Weighted Anderson clusters for the spin-(2, ½, ½) Heisenberg chain with pendant triangles

Each cell n ∈ ℤ has spins aₙ, bₙ and cₙ of lengths 2, ½ and ½ (ħ = 1), and

H = Σₙ [aₙ·aₙ₊₁ + aₙ·bₙ + aₙ·cₙ + 0.75 bₙ·cₙ].

Bound the ground-state energy per cell, e, by sharing each coupling among its copies in a finite cluster, equally and then optimally.

Gaps come from the printed, rounded bounds.

If the translates of K add up to H, then e is at least K's lowest level. All bounds are verified and rounded outwards. On the consecutive sites a₁, b₁, c₁, a₂ (written a₁…a₂), equal shares give

K = a₁·a₂ + a₁·b₁ + a₁·c₁ + (3/4) b₁·c₁.

For total spin 1, with a₁ + b₁ and a₁ + b₁ + c₁ of lengths (3/2, 1), (3/2, 2), (5/2, 2) or (5/2, 3), the matrix is [[−117/16, −9/10, −3√6/10, 0], [−9/10, −417/80, 7√6/60, −2√21/15], [−3√6/10, 7√6/60, −1279/240, −2√14/15], [0, −2√21/15, −2√14/15, −151/48]]. The lowest sectors of K begin at −6.5625 for total spin 0 (2 multiplets), −7.8125 for 1 (4), −5.8125 for 2 (4) and −2.8125 for 3 (4). So e ≥ −7.8125.

On a₁…a₃, equal shares give

K = (1/2) (a₁·a₂ + a₂·a₃ + a₁·b₁ + a₂·b₂ + a₁·c₁ + a₂·c₂) + (3/8) (b₁·c₁ + b₂·c₂).

The lowest sectors of K begin at −5.367 for total spin 0 (16 multiplets), −6.548 for 1 (45), −7.151 for 2 (62) and −6.352 for 3 (61). So e ≥ −7.151.

The lowest multiplet has ⟨a₁·a₂⟩ = −4.57 and ⟨a₂·a₃⟩ = −4.86; ⟨a₁·b₁⟩ = −1.41 and ⟨a₂·b₂⟩ = −1.21; ⟨a₁·c₁⟩ = −1.41 and ⟨a₂·c₂⟩ = −1.21. To first order, moving part of a positive coupling to a copy with a higher mean raises the level. Optimizing and rounding gives

K = 0.5 a₁·a₂ + 0.5 a₂·a₃ + 0.2 a₁·b₁ + 0.8 a₂·b₂ + 0.2 a₁·c₁ + 0.8 a₂·c₂ + 0.375 b₁·c₁ + 0.375 b₂·c₂.

The lowest sectors of K begin at −6.030 for total spin 1, −7.0821 for 2, −6.941 for 3 and −6.213 for 4. So e ≥ −7.083. This cluster's −7.080 in the table below uses the shares before rounding.

Matrix-product states of bond dimension χ give e ≤ −6.574 (χ = 2), −6.743 (χ = 4), −6.789 (χ = 8), −6.802 (χ = 16) and −6.806 (χ = 32 to 48). For 9 of the 16 clusters tried, picked by their results, the table has the lower bound with equal shares, that level's total spin, and the bound with optimized shares. A gap is the distance to −6.806 as a fraction of |e| ≈ 6.806.

cluster | spins | states | equal shares | total spin | gap | optimized | gap | time
a₁…a₂ | 4 | 100 | −7.8125 | 1 | 15% | −7.8125 | 15% | 0.01 s
c₁…a₃ | 5 | 200 | −7.8125 | degenerate | 15% | −7.8125 | 15% | 0.01 s
a₁…c₂ | 6 | 400 | −7.8125 | 0 | 15% | −7.8125 | 15% | 0.01 s
a₁…a₃ | 7 | 2000 | −7.151 | 2 | 5.1% | −7.080 | 4.0% | 0.1 s
b₁…c₃ | 8 | 1600 | −8.063 | 0 | 18% | −7.813 | 15% | 0.05 s
a₁…b₃ | 8 | 4000 | −7.177 | 3/2 | 5.5% | −7.078 | 4.0% | 0.2 s
c₁…a₄ | 8 | 4000 | −7.151 | degenerate | 5.1% | −7.080 | 4.0% | 0.1 s
a₁…c₃ | 9 | 8000 | −7.178 | 1 | 5.5% | −7.075 | 4.0% | 0.5 s
c₁…c₄ | 10 | 16000 | −7.178 | degenerate | 5.5% | −7.075 | 4.0% | 1 s

So −7.075 ≤ e ≤ −6.806. The lower bound comes from the row a₁…c₃, whose shares are listed below. The cluster b₁…c₃, which cuts a₁·a₂, a₁·b₁, a₁·c₁ on the left and a₃·a₄ on the right, leaves an optimized gap of 1.007, which is 3.7 times the 0.272 of a₁…b₃, which cuts a₀·a₁ on the left and a₃·a₄, a₃·c₃, b₃·c₃ on the right. On a₁…b₃ optimizing gains 0.099. With the rest kept equal, reweighting aₙ·aₙ₊₁, aₙ·bₙ and aₙ·cₙ alone recovers over 99.9% of the unrounded gain; bₙ·cₙ alone, 0.9% (separate gains need not add up).

On a₁…c₃, the rounded shares below, listed from left to right, prove e ≥ −7.075. At the optimum, some state of the lowest level gives all copies of a term one mean. The means are uncertified.

term | copies' means at equal shares | new shares | common mean at the optimum | trial state
aₙ·aₙ₊₁ | −4.76, −4.76 | 0.5, 0.5 | −4.641 | −4.403
aₙ·bₙ | −1.39, −1.14, −1.39 | 0.1, 0.8, 0.1 | −1.310 | −1.296
aₙ·cₙ | −1.39, −1.14, −1.39 | 0.1, 0.8, 0.1 | −1.310 | −1.296
bₙ·cₙ | 0.25, 0.25, 0.25 | 0.25, 0.25, 0.25 | 0.250 | 0.250

With coupling J on bₙ·cₙ, the cluster a₁…a₃ has these rounded best shares. The upper bounds use χ ≤ 16.

J | equal-share bound | shares of aₙ·aₙ₊₁ | aₙ·bₙ | aₙ·cₙ | bₙ·cₙ | e ≥ | e ≤
0.375 | −7.245 | 0.5, 0.5 | 0.2, 0.8 | 0.2, 0.8 | 0.1875, 0.1875 | −7.176 | −6.896
1.125 | −7.058 | 0.5, 0.5 | 0.2, 0.8 | 0.2, 0.8 | 0.1, 1.025 | −6.989 | −6.709
1.5 | −6.964 | 0.5, 0.5 | 0.2, 0.8 | 0.2, 0.8 | 0.1, 1.4 | −6.895 | −6.615
2.25 | −6.923 | 0.5, 0.5 | 0.15, 0.85 | 0.15, 0.85 | 0.4, 1.85 | −6.723 | −6.427